Ranking 4 shapes of H₆⁵⁺

Shape I: Sites 1–6 are fixed in the xy plane at (0,0), (0,1), (1,0), (1,1), (2,0) and (2,1), in units of 2.2.
Shape II: Sites 1–6 are fixed in the xy plane at (0,0), (0,1), (1,1), (1,2), (2,0) and (2,1), in units of 2.2.
Shape III: Sites 1–6 are fixed in the xy plane at (0,0), (1,0), (1,1), (1,2), (2,1) and (3,1), in units of 2.2.
Shape IV: Sites 1–6 are fixed in the xy plane at (0,0), (1,0), (1,1), (2,1), (2,2) and (3,2), in units of 2.2.
Each site holds a proton. An electron in ℝ³ has H = −½Δ − Σ Zᵢ/rᵢ in atomic units, Zᵢ being the 6 charges and rᵢ its distances to them. How do I, II, III and IV rank by the ground energy E, and by E + U with the nuclear repulsion U?

Bounds are rounded outwards (lower ones down, upper ones up). Differences and the percentage come from the printed bounds.

First, each one's point group, its repulsion, and the upper bound from an atomic orbital exp(−Zᵢrᵢ) on the best site:
I (D₂h): U = 7/2.2 + 4/√9.68 + 2/4.4 + 2/√24.2 is in [5.3285, 5.3286]. Site 3 feels the potential 3/2.2 + 2/3.11 ≈ 2.01, and gives E ≤ −2.44.
II (C₂v): U = 5/2.2 + 4/√9.68 + 2/4.4 + 4/√24.2 is in [4.8260, 4.8261]. Site 3 is as in I.
III (Cs): U = 5/2.2 + 3/√9.68 + 2/4.4 + 4/√24.2 + 1/√48.4 is in [4.6483, 4.6484]. Site 3 feels the potential 3/2.2 + 1/3.11 + 1/4.4 ≈ 1.91, and gives E ≤ −2.35.
IV (C₂h): U = 5/2.2 + 4/√9.68 + 3/√24.2 + 2/√38.72 + 1/√62.92 is in [4.6156, 4.6157]. Site 3 feels the potential 2/2.2 + 2/3.11 + 1/4.92 ≈ 1.76, and gives E ≤ −2.21.

By Lieb's monotonicity theorem, E can't fall if none of the 15 distances shrinks.
E(I) ≤ E(II): sending I's sites 1–6 to II's 1, 2, 4, 3, 5, 6 stretches R₁₃ from 2.2 to 4.92 and R₃₅ from 2.2 to 4.92.
E(I) ≤ E(III): sending I's sites 1–6 to III's 1, 2, 5, 3, 6, 4 stretches R₁₃ from 2.2 to 4.92, R₁₅ from 4.4 to 6.96, R₄₅ from 3.11 to 4.4 and R₅₆ from 2.2 to 4.92.
E(I) ≤ E(IV): sending I's sites 1–6 to IV's 1, 2, 4, 3, 5, 6 stretches R₁₃ from 2.2 to 4.92, R₁₅ from 4.4 to 6.22, R₁₆ from 4.92 to 7.93, R₂₆ from 4.4 to 6.22 and R₄₆ from 2.2 to 4.92.

Write E = −k²/2. Relative to −½Δ + k²/2, each k/rᵢ has the eigenvalue 1/n on the nth shell of Sturmians (hydrogen orbitals with exponent k) about its site. Raising these to 1/(N+1) past shell N can only strengthen the attraction, and dropping them only weaken it, so finite matrices enclose E (Birman–Schwinger). The table has these enclosures, and how many of the 6 pairs they order.
N | I | II | III | IV | by E | by E+U | time
2 | [−3.67, −1.61] | [−3.65, −1.45] | [−3.65, −1.42] | [−3.64, −1.41] | 0 | 0 | 50 ms
4 | [−2.77, −2.43] | [−2.64, −2.22] | [−2.61, −2.13] | [−2.58, −2.04] | 0 | 1 | 60 ms
6 | [−2.708, −2.657] | [−2.554, −2.487] | [−2.51, −2.40] | [−2.46, −2.30] | 4 | 4 | 0.1 s
8 | [−2.697, −2.676] | [−2.541, −2.517] | [−2.491, −2.459] | [−2.427, −2.385] | 6 | 5 | 0.3 s
10 | [−2.694, −2.683] | [−2.537, −2.524] | [−2.485, −2.469] | [−2.421, −2.401] | 6 | 6 | 1.5 s

With the best bounds above, the differences in E are II − I in [0.146, 0.170], III − II in [0.039, 0.068] and IV − III in [0.048, 0.084]. So I < II < III < IV. The widest enclosure is 7.6% of the least difference between I and IV, 0.262. The differences in E + U are IV − III in [0.015, 0.052], II − IV in [0.074, 0.108] and I − II in [0.332, 0.357]. So III < IV < II < I. III beats IV although its nuclei repel more.